Six spin-½ electrons on Haldane's sphere at 2l = 8 with V₁ repulsion, total spin 2

N = 6 spin-½ electrons share the 9 orbitals of one Landau level on a sphere, a finite shell with l = 4. That is the value 2l = (3/2) N − 1 of the singlet ν = 2/3 state. With n_m the number of pairs of angular momentum 2l − m (spin triplets for odd m, singlets otherwise), and Haldane's pseudopotentials V_m as coefficients,
H = n₁.
Bound the lowest energy E with total spin S = 2.

After allowing for any numerical error, bounds are rounded outwards (lower ones down, upper ones up). Gaps come from the printed numbers.

The 9 numbers n_m ≥ 0 sum to 15, of which S(S + 1)/2 + 3N(N − 2)/8 = 12 are triplets. Spread evenly over the pair states they give 5.000, the mean energy of all 1,050 states with S = S_z = 2. The best S = 2 vector in 90 occupation states (10 ms) gives E ≤ 2.565. Gaps to the upper bound are given as shares of the 2.435 gained below that mean.

Minimizing ⟨H⟩ over mean n_m, under conditions that every state obeys, bounds E from below. The rank-k density multipole has the square G_k = 6 + 2 Σ R_k(m) n_m ≥ 0, where the 6j symbol in R_k(m) = 9(−1)^m{4 4 8−m; 4 4 k} makes it a polynomial in x = (8 − m)(9 − m)/40 − 1: R₁ = x, R₂ = (120 x² + 3 x − 40)/77. The spin density gives G′_k = 18 + 2 (Σ_triplet − 3 Σ_singlet) R_k n_m ≥ 0.
The G_k with k ≤ 8 leave the bound at the trivial 0. So does the full linear program (2 ms), which leaves a gap of 105%.

For cubic O, O†O + OO† has no three-body part, so it constrains the n_m too. Its positivity for O = a†a†a† (T1: 18 blocks up to 3×3, 20 ms) leaves the bound as it is. Adding O = a†a†a (T2: 24 blocks up to 9×9, 50 ms) gives 1.410 (gap 47%). In all, 1.410 ≤ E ≤ 2.565, with the lower bound from the run with T2, whose own certificate isn't printed.

The mean n_m at each optimum, and the structure factor from all the unrounded n_m (uncertified):
m | x | spread evenly | linear program | + T1, T2 | best trial
0 | 0.80 | 1.13 | 1.81 | 1.53 | 0.98
1 | 0.40 | 5.00 | 0 | 1.41 | 2.56
2 | 0.05 | 0.87 | 1.19 | 0.49 | 0.92
3 | −0.25 | 3.67 | 8.82 | 7.22 | 6.06
4 | −0.50 | 0.60 | 0 | 0.98 | 0.79
5 | −0.70 | 2.33 | 3.01 | 2.74 | 2.67
6 | −0.85 | 0.33 | 0 | 0.00 | 0.29
7 | −0.95 | 1.00 | 0.17 | 0.63 | 0.70
8 | −1.00 | 0.07 | 0 | 0.00 | 0.02
G_k/6 for k = 1, …, 8, linear program: 0.01, 0.10, 2.24, 1.61, 0.62, 0, 0, 0.62.
+ T1, T2: 0.00, 0.34, 1.87, 1.22, 0.43, 0.25, 0.31, 0.57.
Best trial: 0.05, 0.33, 1.40, 1.02, 0.57, 0.35, 0.41, 0.61.

The same conditions, spin by spin:
S | E ≥ | E ≤
0 | 0.000 | 0.001
1 | 0.000 | 1.026
2 | 1.410 | 2.565
3 | 4.267 | 5.001
The ground state must have S = 0 or 1. A Zeeman term −B S_z forces S = 3 when B > 3.591, and can't when 0 ≤ B < 1.702.